The spin of five strongly repelling electrons on a six-dot piece of the triangular lattice

The dots, with one orbital each, lie on a triangular grid:

 1       2
   3   4   5
     6

The seven nearest-neighbour bonds are 3–4–5, 1–3, 2–4, 2–5, 3–6 and 4–6. The Hamiltonian is H = −t Σ hᵢⱼ + U Σ nᵢ↑nᵢ↓, where hᵢⱼ = Σσ (c†ᵢσ cⱼσ + h.c.) hops along a bond. Here t = 1, so energies are in units of t.

This finite Hubbard model holds five electrons, and E(S) is its lowest energy with total spin S. Which spin does the ground state have at large U, and from which U on can that be proved?

Each U that suffices for the proof is rounded up, as are bounds marked ≤. Ratios come from the printed numbers.

The one-electron levels are −2.628651, −1.229738, −0.139666, 1, 1.319775 and 1.678280. The fully polarized state fills the lowest five, for an energy of −1.6783 at any U. There is one hole, and the product of the matrix elements −t is negative around the loop through dots 2, 4 and 5, so Nagaoka's sign condition fails. Let T be the hopping, P project on states with no doubly occupied dot, and Q = 1 − P. At U = ∞ only PTP is left.

S | multiplets in P | in Q | lowest of T | lowest of PTP
1/2 | 30 | 180 | −7.8564 | −2.6287
3/2 | 24 | 60 | −5.6267 | −2.3597
5/2 | 6 | 0 | −1.6783 | −1.6783

The doublet wins at U = ∞, and since that state feels no repulsion, its energy E* ≈ −2.6287 is an upper bound at every U. For another spin, let γ be the height of PTP above E*, and κ the depth of T below E*, so that Q(H − E*)Q ≥ U − κ. With B = QTP, the Schur complement shows that this spin lies above E* once U > κ + ‖B(PTP − E*)⁻¹B†‖, and more crudely once U > κ + ‖B‖²/γ. For S = 3/2 the crude value is about 2.9980 + 11.544/0.2690. Keeping all of QHQ gives the exact U at which the spin passes E*. Each value is rounded up and verified (0.02 s in all), and covers every larger U. S = 5/2 has no states in Q, and stays above E*.

S | κ | γ | ‖B‖² | U that suffices: crude | with the resolvent | with all of QHQ
3/2 | 2.9980 | 0.2690 | 11.544 | 46.0 | 41.7 | 37.1

So the ground state is a doublet for every U ≥ 37.1. The crude test asks for 1.24 times that, and the resolvent for 1.12 times. The doublet's own energy is lower at finite U, and an upper bound found at one U holds for all smaller U. Using it in place of E* extends the proof a step at a time.

from U | E(1/2) ≤ | first other spin to reach it | proved down to U
37.1 | −3.0464 | 3/2 | 13.7
13.7 | −3.6960 | 3/2 | 5.91
5.91 | −4.7380 | 3/2 | 1.83
1.83 | −6.4161 | none | 0

Together these prove S = 1/2 for all U ≥ 0. Uncertified values of E(S) − E*, for the spins that depend on U, are:

U | S = 1/2 | S = 3/2
1 | −4.371 | −2.468
2 | −3.681 | −2.040
5 | −2.361 | −1.223
10 | −1.403 | −0.625
20 | −0.755 | −0.215
50 | −0.312 | 0.069
100 | −0.157 | 0.168

Other electron numbers N < 6 go the same way.

N | E* | other S | κ | γ | ‖B‖² | U with the resolvent | with all of QHQ
2 | −4.0470 (S = 0) | 1 | −0.1886 | 0.1886 | 0.00 | 0 | 0
3 | −4.3199 (S = 1/2) | 3/2 | −0.3218 | 0.3218 | 0.00 | 0 | 0
4 | −3.8502 (S = 0) | 1 | 2.7765 | 0.0377 | 12.14 | 291 | 286
4 | the same | 2 | −0.8521 | 0.8521 | 0.00 | 0 | 0